From density inequalities to an energy bound: Ba³⁺

The barium ion Ba³⁺ has 53 electrons and a fixed nucleus, with H = Σᵢ(−½∇ᵢ² − 56/rᵢ) + W (continuum, nonrelativistic, atomic units), where W sums 1/rᵢⱼ over 1378 pairs. A state with density ρ has kinetic energy T ≥ K∫ρ^(5/3) with K = 2.235 (Lieb–Thirring, with Frank, Hundertmark, Jex and Nam's constant), and ⟨W⟩ ≥ D(ρ) − C∫ρ^(4/3) with C = 1.68 (Lieb–Oxford), where D is the Hartree energy. Use them to bound Ba³⁺'s lowest energy E.

Bounds are rounded outwards (lower ones down, upper ones up). Gaps and percentages come from the printed numbers.

The Hartree–Fock determinant [Kr] 4d¹⁰ 5s² 5p⁵ ²P° gives E ≤ −7881. It has T = 7882 against K∫ρ^(5/3) = 5820, and a repulsion 188 below its Hartree energy against the allowance C∫ρ^(4/3) = 409 (ρ spherically averaged). So Lieb–Thirring gives away 2062, or 26% of T, and Lieb–Oxford 221.

Without W, Lieb–Thirring gives E ≥ −1.471 × 56² × 53^(1/3) ≥ −17328, where the exact shells give −56²(2/2 + 8/8 + 18/18 + 25/32) ≥ −11858. To keep W, use D(ρ) ≥ ∫Vρ − D(σ), which drops D(ρ − σ) ≥ 0. Here σ is a sum of Gaussians of charges q and radii a, with the potential V = Σq erf(r/a)/r. Then E ≥ 53μ − D(σ) + ∫min[Kρ^(5/3) − Cρ^(4/3) − (56/r − V + μ)ρ], minimized over ρ at each point. With (q, a) = (1.3, 0.012), (7.5, 0.057), (20.1, 0.19), (23.4, 0.57) and μ = −2.6, E ≥ −12394. That is still 536 below the bare shells.

Instead, apply Lieb–Thirring only to a share ε of T, just to tame the concave term, and keep the rest exact. As f(ρ) = εKρ^(5/3) − Cρ^(4/3) ≥ −C²ρ/(4εK), that costs about εT + 53C²/(4εK) = 7882ε + 16.7/ε, which suggests ε ≈ 0.046. The full bound is best at ε = 0.045, which leaves 53 electrons in h = −0.4775∇² − 56/r + V − C²/(0.18K), a shift of about 7.02. Then (q, a) = (1.3, 0.015), (5.6, 0.064), (16.7, 0.19), (20.3, 0.58), (9.1, 1.5) gives D(σ) ≤ 3099.47 (the unrounded sum of self-energies near 44.9, 195, 586, 283, 22.0 and cross terms near 125, 129, 51.3, 8.90, 526, 220, 38.3, 627, 113, 130) and, per electron, the lower bounds 1s² −1355.63, 2s² −212.00, 2p⁶ −199.79, 3s² −49.83, 3p⁶ −44.72, 3d¹⁰ −35.23, 4s² −15.46, 4p⁶ −13.65, 4d¹⁰ −10.55, 5s² −8.64, 5p⁵ −8.19, so E ≥ −5330.83 − 3099.47 ≥ −8431.

A better line under f is a tangent to its convex envelope g, taken at the local value of σ: f(ρ) ≥ g(σ) + g′(σ)(ρ − σ). For ε = 0.066, g = f above ρ = (C/(2εK))³ = 185, where the determinant has about 13 electrons. Now h = −0.467∇² − 56/r + V + g′(σ), with (q, a) = (0.19, 0.0083), (1.3, 0.019), (5.6, 0.067), (16.8, 0.19), (20.5, 0.58), (8.7, 1.5). The tables give its terms at a few radii (adding V's parts as rounded), and then its filled levels beside the unscreened ones.

r | σ | V | g′(σ)
0.03 | 6000 | 6 + 42 + 88 + 99 + 40 + 7 = 282 | 40.5
0.1 | 713 | 2 + 13 + 54 + 91 + 39 + 7 = 206 | −0.390
0.3 | 51.2 | 0.6 + 4.3 + 18.7 + 54.6 + 36.6 + 6.5 = 121.3 | −4.78
1 | 1.26 | 0.2 + 1.3 + 5.6 + 16.8 + 20.2 + 5.7 = 49.8 | −4.78
3 | 0.00848 | 0.06 + 0.43 + 1.87 + 5.60 + 6.83 + 2.89 = 17.68 | −4.78

subshell | electrons | −56²/(1.868n²) | determinant's orbital energy | level ≥
1s | 2 | −1679 | −1323 | −1282.78
2s | 2 | −420 | −208 | −203.04
2p | 6 | −420 | −196 | −192.70
3s | 2 | −187 | −46.2 | −46.53
3p | 6 | −187 | −41.0 | −41.95
3d | 10 | −187 | −31.3 | −33.28
4s | 2 | −105 | −10.5 | −12.91
4p | 6 | −105 | −8.45 | −11.23
4d | 10 | −105 | −4.90 | −8.27
5s | 2 | −67.2 | −2.33 | −6.33
5p | 5 | −67.2 | −1.73 | −5.90

With D(σ) ≤ 3148.44 (the unrounded sum of self-energies near 1.74, 35.5, 187, 593, 289, 20.1 and cross terms near 13.4, 17.8, 18.9, 7.58, 1.24, 118, 129, 51.8, 8.51, 527, 222, 36.6, 637, 109, 125) and ∫[σg′(σ) − g(σ)] ≤ 154.62, E ≥ −5023.46 − 3148.44 − 154.62 ≥ −8327. Other shares, with σ refitted, give:

ε | constant shift: E ≥ | tangent: E ≥ | gain
0.02 | −8690 | −8682 | 8
0.03 | −8492 | −8464 | 28
0.1 | −8718 | −8361 | 357
0.3 | −11050 | −8814 | 2236

Evaluating each step in the determinant splits the gap (uncertified):

step | constant, ε = 0.045 | tangent, ε = 0.066
Lieb–Oxford | 221 | 221
Lieb–Thirring on εT | 93 | 136
replacing f by a line | 225 | 81
D(ρ − σ) | 1 | 2
the rest (orbital relaxation, mesh and rounding) | 10 | 6

The pointwise, constant and tangent bounds miss the determinant by 57%, 7.0% and 5.7% of its energy. In the last, Lieb–Oxford causes 50% of the gap. The bound −8327 closes 89% of the bare shells' gap. Onsager's smearing, which needs no share of T, gives the best bound, E ≥ −8061. The pointwise, constant and tangent bounds took 0.3, 0.8 and 4 seconds, but the constant one started from the σ of Onsager's bound, which took 4.